A one-dimensional cluster ABC with contact forces

The real line holds one particle A of mass 1, one particle B of mass 2 and a fixed centre C. H = Σpᵢ²/2mᵢ + Σgᵢⱼδ(xᵢ − xⱼ) over three pairs (ħ = 1), where g(AB) = 1, g(AC) = −2 and g(BC) = −4. Is ABC stable, and where is the bottom E of its spectrum?

Decimal bounds, including those on the margin of stability, are rounded outwards (lower ones down, upper ones up). Percentages come from the printed bounds.

A pair of reduced mass μ has the cusp exp(−κ|x|), with κ = −μg: κ(AB) = −1 × 2/3 = −2/3, κ(AC) = 2 × 1 = 2 and κ(BC) = 4 × 2 = 8. So AC is bound at −½ × 2 × 2 = −2 and BC is bound at −½ × 8 × 4 = −16.

Share each particle's kinetic energy equally among its attractive pairs (one for A, one for B), which then have reduced masses μ(AC) = 1 and μ(BC) = 2. Dropping the AB repulsion leaves E ≥ −Σμg²/2 = −18.

Barta: E is at least the least Hψ/ψ of any positive ψ. The product ψ of the three cusps cancels every δ, and decays in each gap at the rate a = Σκ of the pairs spanning it. With vᵢ = −∂ᵢ ln ψ/mᵢ, the three orderings up to reflection have
ordering | a | v | Hψ/ψ = −Σ½mv² | probability
ABC | 4/3, 10 | −4/3, −13/3, 0 | −8/9 − 169/9 = −59/3 | 11/28
ACB | 4/3, 22/3 | −4/3, 0, 11/3 | −8/9 − 121/9 = −43/3 | 15/28
BAC | 22/3, 10 | −11/3, −8/3, 0 | −121/9 − 32/9 = −17 | 1/14
The least value, in ABC, proves E ≥ −59/3 ≥ −19.6667. The probabilities go as 1/Πa, and averaging gives E ≤ −349/21 ≤ −16.6190.

The v need not be a gradient. Squaring ∂ᵢ + mᵢvᵢ proves E ≥ −max Σ½mv² whenever the separation speeds of two neighbours, before and after their exchange, add up to at least −2g: −2 for AB, 4 for AC and 8 for BC. The centre C keeps v = 0. The optimum rounds to this, with v reversed and negated in mirror images.
ordering | v | Σ½mv²
ABC | −1.09, −4.02, 0 | 16.75445
ACB | −1.31, 0, 3.98 | 16.69845
BAC | −3.62, −2.69, 0 | 16.72245
In ACB, for instance, AC has 1.31 + 2.69 = 4 with CAB and CB has 3.98 + 4.02 = 8 with ABC. Hence E ≥ −16.75445.

For an upper bound, let the rate in a gap depend freely on the two groups that it separates: a = 1.3 for A–BC, 7.7 for B–AC and 9.6 for C–AB.
ordering | probability | v | Σ½mv² | contacts Σga
ABC | 0.4140 | −1.3, −4.15, 0 | 18.07 | 1.3 − 38.4 = −37.1
ACB | 0.5161 | −1.3, 0, 3.85 | 15.67 | −2.6 − 30.8 = −33.4
BAC | 0.0699 | −3.85, −1.9, 0 | 16.63 | 7.7 − 19.2 = −11.5
The unrounded entries give E ≤ −16.6729, and sums of 3, 8 and 24 such functions give −16.6860, −16.6996 and −16.7009 (0.63 s).

Against E ≤ −16.7009, relative gaps are 7.8% for shared kinetic energy, 18% for Barta and 0.14% for the unrounded v, whose bound is −16.7245 (9 ms). Dropping the AB repulsion lowers that to −18.000. Uncertified, the optimum's multipliers (and the trial state) give probability 0.499 (0.507) to ACB, 0.435 (0.427) to ABC and 0.066 (0.066) to BAC, while ⟨δ⟩ is 0.95 (0.99) for AB, 1.30 (1.30) for AC and 7.95 (7.95) for BC.

Thresholds are −16 for A + BC, −2 for B + AC and 0 for C + AB. So ABC is stable, by at least 0.7009 and at most 0.7245, against A + BC.